An infinite Lieb-lattice sheet of Cl, with a cell of 8.2 bohr and model ions

The sheet has two perpendicular axes of 8.2 bohr, and each cell holds Cl at (0, 0, 0), (1/2, 0, 0), (0, 1/2, 0), given as two fractions of those axes and a height z in bohr. The atoms are clamped model ions, with Z = 7, r_c = 0.74 for Cl. They repel as point charges, and attract an electron by −Z[erf(2r/r_c + 2) + erf(2r/r_c − 2)]/2r. Electrons, N = 21 per cell, move in all of three-dimensional space with kinetic energy p²/2 and repulsion 1/r (atomic units). Bound the ground-state energy per cell, e, in the limit of large periodic supercells. Then do the same for a second geometry (puckered sheet), with N = 28. That sheet has two perpendicular axes of 6.2 and 8.4 bohr, and each cell holds Cl at ±(0, 0.09, 1.95), ±(1/2, 0.41, 1.95), given as two fractions of those axes and a height z in bohr.

Bounds are rounded outwards (lower ones down, upper ones up). Gaps, percentages and bounds on energy differences come from the printed numbers.

From below. Replace the repulsion by erf(r/s)/r with s = 1.3, which is smaller and has a positive Fourier transform. Its energy then lies above its tangent at any reference charge (Onsager). Neutralize each ion by Gaussian clouds ∝ exp(−r²/w²), with the charges 7 (w = 1.6). The electrons become independent, and a cloud of charge q adds q erf(r/√(w² + s²))/r to its ion's potential, which makes it short-ranged:

r | 0.4 | 0.8 | 2 | 4
Cl | 2.1 | −1.5 | −0.60 | −0.011

The constants per cell are −N/(s√π) = −9.114 for the electrons' self-energy, −31.781 for the clouds', and 1.314 from the leftover repulsions Σqq′ erfc(d/√(w² + w′² + s²))/d between sites at distance d. They come from these pairs, at unrounded d:

pair | d | number per cell | energy
Cl–Cl | 4.100 | 4 | 1.257
Cl–Cl | 5.798 | 4 | 0.057
others | – | – | 0.0003

Neumann walls can only lower the levels, so cut space at a centred slab of thickness 9. Outside it the potential exceeds −0.0095, so nothing there lies below the Fermi level, −0.138. Each screened ion's potential is negative from the walls on, so adding its mirror images lowers the potential inside and makes it periodic. Those bands are certified with 2915 cosine and plane waves, where a Schur complement for the others costs 0.013, and on 36 k-points, where concavity in k costs 0.086. With both allowances they sum to at least −9.205, and the occupied ones, with all but the farthest waves' part of that complement, are:

band | parity | near k = 0 | sampled range | electrons | energy
1 | even in z | −0.963 | −0.963 to −0.912 | 2 | −1.883
2 | even in z | −0.814 | −0.843 to −0.814 | 2 | −1.667
3 | even in z | −0.724 | −0.832 to −0.724 | 2 | −1.543
4 | even in z | −0.492 | −0.492 to −0.326 | 2 | −0.896
5 | even in z | −0.488 | −0.488 to −0.305 | 2 | −0.738
6 | odd in z | −0.326 | −0.326 to −0.271 | 2 | −0.606
7 | even in z | −0.204 | −0.287 to −0.204 | 2 | −0.494
8 | odd in z | −0.195 | −0.224 to −0.195 | 2 | −0.430
9 | odd in z | −0.126 | −0.211 to −0.126 | 1.78 | −0.291
10 | even in z | −0.190 | −0.208 to −0.170 | 2 | −0.386
11 | even in z | 0.037 | −0.157 to 0.037 | 1.11 | −0.169
12 | even in z | 0.081 | −0.138 to 0.082 | 0.11 | −0.015
The energies total −9.118. Concavity, the farthest waves and rounding take off another 0.087.

From above. Take Bloch orbitals that vanish on the walls (2694 waves, periodic parts frozen around each of 9 k-points). Confining the electric field to the slab can only raise its energy (Thomson), which bounds the electrostatics by an Ewald sum over mirror images, whose cores only repel. The freezing damps exchange at separation r by no more than a factor 1 − (r/13)², and what lies beyond is negative and dropped.

trial state | kinetic | ions and Hartree ≤ | exchange ≤ | e ≤ | time
unpolarized | 14.925 | −48.782 | −7.440 | −41.29 | 14 s

The lower bound depends on the clouds as follows, each with its own s. The sums list the three constants in the order above, and gaps are relative to the trial state's exchange energy.

clouds | s | constants + bands | e ≥ | gap to −41.29, over 7.440 | time
points (w = 0) | 2 | −5.924 − 41.468 + 0.180 − 7.723 | −54.94 | 183% | 6 s
7 (w = 1.6) | 1.3 | −9.114 − 31.781 + 1.314 − 9.205 | −48.79 | 101% | 6 s
3.9 (w = 1.6) + 3.1 (w = 1.7) | 1.3 | −9.114 − 31.133 + 1.488 − 10.046 | −48.81 | 101% | 5 s

At fixed clouds, s trades two losses, measured here in the best trial state: the dropped repulsion erfc(r/s)/r, mirror images included, and the energy of the density's fluctuations about its mean.

s | dropped repulsion | fluctuations | constants + bands | e ≥
0.59 | 0.694 | 13.2 | −20.081 − 35.467 + 0.644 − 2.518 | −57.43
0.91 | 1.68 | 6.79 | −13.020 − 34.006 + 0.860 − 4.345 | −50.52
1.3 | 3.48 | 3.66 | −9.114 − 31.781 + 1.314 − 9.205 | −48.79
1.6 | 5.24 | 2.49 | −7.405 − 29.927 + 1.846 − 14.114 | −49.60
2 | 8.01 | 1.62 | −5.924 − 27.463 + 2.851 − 21.406 | −51.95

The walls can also be moved in. The spreads are the electrons' uncertified rms z.

slab | potential outside ≥ | e ≥ (Neumann) | spread | e ≤ (Dirichlet) | spread
5 | −0.73 | −55.84 | some at the floor | −39.70 | 0.946
7 | −0.099 | −48.91 | 1.15 | −41.11 | 1.09
9 | −0.0095 | −48.79 | 1.13 | −41.29 | 1.15

So −48.79 ≤ e ≤ −41.29, a gap of 0.357 per electron. Per cell it is 101% of the trial exchange energy and 18% of the upper bound's size. Narrowing the slab to 5 costs 7.05 below and 1.59 above, and there the proved floor outside, which is not sharp, limits the Fermi level. At s = 1.3 the two losses make up 46.4% and 48.8% of the gap, and the band sum's allowances 1.3%, which leaves 3.5% for the rest.

The second sheet. With s = 1.3 and the clouds 7 (w = 1.6), the pair terms include 1.25 from 4 Cl–Cl at 4.103, 0.55 from 2 Cl–Cl at 4.183, 0.02 from 4 Cl–Cl at 6.200, 0.01 from 4 Cl–Cl at 6.499 and 0.02 from 8 Cl–Cl at 6.516. In a slab of 13, the floor outside is −0.0056 and the bands fill to −0.0793:

band | near k = 0 | sampled range | electrons | energy
1 | −0.971 | −0.971 to −0.894 | 2 | −1.876
2 | −0.910 | −0.937 to −0.870 | 2 | −1.809
3 | −0.809 | −0.851 to −0.776 | 2 | −1.627
4 | −0.713 | −0.823 to −0.713 | 2 | −1.531
5 | −0.431 | −0.435 to −0.388 | 2 | −0.845
6 | −0.394 | −0.425 to −0.384 | 2 | −0.823
7 | −0.351 | −0.406 to −0.351 | 2 | −0.745
8 | −0.347 | −0.406 to −0.329 | 2 | −0.704
9 | −0.276 | −0.309 to −0.276 | 2 | −0.594
10 | −0.275 | −0.308 to −0.270 | 2 | −0.571
11 | −0.182 | −0.189 to −0.144 | 2 | −0.339
12 | −0.165 | −0.175 to −0.126 | 2 | −0.290
13 | −0.144 | −0.152 to −0.069 | 1.91 | −0.221
14 | −0.118 | −0.118 to −0.069 | 1.71 | −0.172
15 | −0.047 | −0.081 to −0.020 | 0.19 | −0.015
16 | −0.029 | −0.079 to −0.019 | 0.19 | −0.015
The energies total −12.177. Concavity, the farthest waves and rounding take off another 0.143.

trial state | kinetic | ions and Hartree ≤ | exchange ≤ | e ≤ | time
unpolarized | 20.01 | −64.91 | −9.76 | −54.6 | 23 s

clouds | s | constants + bands | e ≥ | gap to −54.6, over 9.76 | time
points (w = 0) | 2 | −7.90 − 55.29 + 0.25 − 10.30 | −73.3 | 192% | 20 s
7 (w = 1.6) | 1.3 | −12.15 − 42.37 + 1.85 − 12.32 | −65.0 | 107% | 18 s

s | dropped repulsion | fluctuations | constants + bands | e ≥
0.59 | 0.928 | 17.8 | −26.78 − 47.29 + 0.91 − 3.39 | −76.6
0.91 | 2.26 | 9.20 | −17.36 − 45.34 + 1.21 − 6.02 | −67.6
1.3 | 4.69 | 5.02 | −12.15 − 42.37 + 1.85 − 12.32 | −65.0
1.6 | 7.12 | 3.44 | −9.87 − 39.90 + 2.64 − 19.05 | −66.2
2 | 11.0 | 2.27 | −7.90 − 36.62 + 4.13 − 29.16 | −69.6

slab | potential outside ≥ | e ≥ (Neumann) | spread | e ≤ (Dirichlet) | spread
9 | −0.45 | −68.6 | some at the floor | −53.7 | 2.14
11 | −0.059 | −65.1 | 2.27 | −54.5 | 2.24
13 | −0.0056 | −65.0 | 2.25 | −54.6 | 2.28

So −65.0 ≤ e ≤ −54.6, a gap of 0.371 per electron. Per atom (3 in the first cell and 4 in the second), the second energy minus the first lies between −2.5 and 2.7, though the upper bounds alone differ by 0.1.